Lowest energy at 6 flux quanta per cell in a rectangular lattice with plane group p2gg

A spinless charge in the infinite plane has H = (−i∇ − A)² + V, with

V = 0.5 C₁ − 0.2 C₂
C₁ = cos x cos y
C₂ = sin x sin 2y

The coordinates are the phases bᵢ·r of the cell's reciprocal basis, so ∇² = ∂x² + 1.5∂y², with energies in units of ħ²b₁²/2m. Reciprocal vectors G = (h, j) have integer entries, and |G|² = h² + 1.5j². Lengths are in units of 1/b₁. The field B = curl A is uniform, and B times the cell's area is 2π × 6. Bound the bottom E₀ of the spectrum.

Bounds are rounded outwards (lower ones down, upper ones up) unless marked ≈, and the factors exp(−X/2) and √(1 − exp(−X)) below are rounded up. Percentages come from the printed numbers.

The cell's area is 4π²/√1.5, so B ≈ 1.1695452, and without V the Landau levels are (2n + 1)B. Term by term V ≥ −(0.5×1 + 0.2×1) = −0.7, and subdividing the cell proves V ≥ v = −0.501. Hence E₀ ≥ B + v ≥ 0.668. By the diamagnetic inequality, E₀ is also at least its value with no field, which plane waves put above −0.027. To mix the two, let K = (−i∇ − A)² ≥ B and write H = 0.9K + (0.1K + V). The bracket is at least the bottom of −0.1∇² + V, which plane waves put above −0.198. So E₀ ≥ 0.9B − 0.198 ≥ 0.854, better than either.

Let P project on the lowest Landau level. It turns a wave exp(iG·r) into exp(−X/2) times a unitary, with X = |G|²/2B. These are the waves of V and V²:

wave | G² | sum of coefficients' sizes ≤ | X | exp(−X/2) ≤
C₁ | 2.5 | 1 | 1.0688 | 0.587
C₂ | 7 | 1 | 2.993 | 0.224
C₃ = cos 2x | 4 | 1 | 1.71 | 0.426
C₄ = sin 2x sin y | 5.5 | 1 | 2.35 | 0.309
C₅ = cos 2y | 6 | 1 | 2.565 | 0.278
C₆ = cos 2x cos 2y | 10 | 1 | 4.28 | 0.118
C₇ = sin 2x sin 3y | 17.5 | 1 | 7.48 | 0.024
C₈ = cos 4y | 24 | 1 | 10.3 | 0.006
C₉ = cos 2x cos 4y | 28 | 1 | 12.0 | 0.003

So ‖PVP‖ ≤ 0.5×0.587 + 0.2×0.224 = 0.3383. Each wave leaks out of the level with amplitude √(1 − exp(−X)), so the squared coupling to higher levels is at most (0.5×0.811 + 0.2×0.975)² ≤ 0.361. It's also at most ‖PV²P‖, and
V² = 0.0725 + 0.0525 C₃ − 0.05 C₄ + 0.0625 C₅ + 0.0625 C₆ − 0.05 C₇ − 0.01 C₈ + 0.01 C₉
makes that at most 0.0725 + 0.0525×0.426 + 0.05×0.309 + 0.0625×0.278 + 0.0625×0.118 + 0.05×0.024 + 0.01×0.006 + 0.01×0.003 ≤ 0.137. The two blocks of H are at least B − 0.3383 ≥ 0.8312 and 3B + v ≥ 3.0076. The 2×2 matrix with that diagonal and squared coupling 0.137 gives E₀ ≥ 0.769, which is no improvement. From above, the level's Gaussian state damps each wave by exp(−X). Centred at (0, 1)π, where C₁ ≈ −1.00 and C₂ ≈ 0, it gives E₀ ≤ 0.998.

The unitaries for (1, 0) and (0, 1) commute up to exp(±2πi × 1/6), so they reduce to 6×6 clock and shift matrices, times phases exp(iθ₁) and exp(iθ₂). Now let P keep N levels. At each θ, Ritz's method gives an upper bound. Any E < (2N + 1)B + v is a lower one if no eigenvalue falls below it on subtracting [PV²P − (PVP)²]/[(2N + 1)B + v − E] (Schur). The best state's energy is stationary in θ, so a grid of half-spacing δ misses it by at most ½Σ|V(G)|(|h| + |j|)²δ² ≈ 1.90δ², an allowance that the lower bounds include.

N | (2N + 1)B + v | E₀ ≥ | E₀ ≤ | width/(B − E₀) | allowance for θ | time
1 | 3.01 | 0.945 | 0.967 | 10% | 0.00018 | 0.2 s
2 | 5.35 | 0.9537 | 0.9605 | 3.2% | 0.00018 | 0.2 s
4 | 10.02 | 0.95524 | 0.95586 | 0.29% | 2.0×10⁻⁵ | 0.5 s
8 | 19.38 | 0.955347 | 0.955375 | 0.013% | 2.0×10⁻⁵ | 1.2 s
14 | 33.42 | 0.955348 | 0.955369 | 0.0098% | 2.0×10⁻⁵ | 3.1 s

So 0.955348 ≤ E₀ ≤ 0.955369, and the lattice lowers the energy by between 0.214176 and 0.214198. The lowest level's upper bound alone finds 95% of the proved 0.214176. At other fields:

flux quanta | B | E₀ | B − E₀
0 | 0 | [−0.027, −0.026] | [0.026, 0.027]
3 | 0.5848 | [0.449, 0.451] | [0.133, 0.136]
6 | 1.1695452 | [0.955348, 0.955369] | [0.214176, 0.214198]
12 | 2.3391 | [2.030, 2.032] | [0.307, 0.310]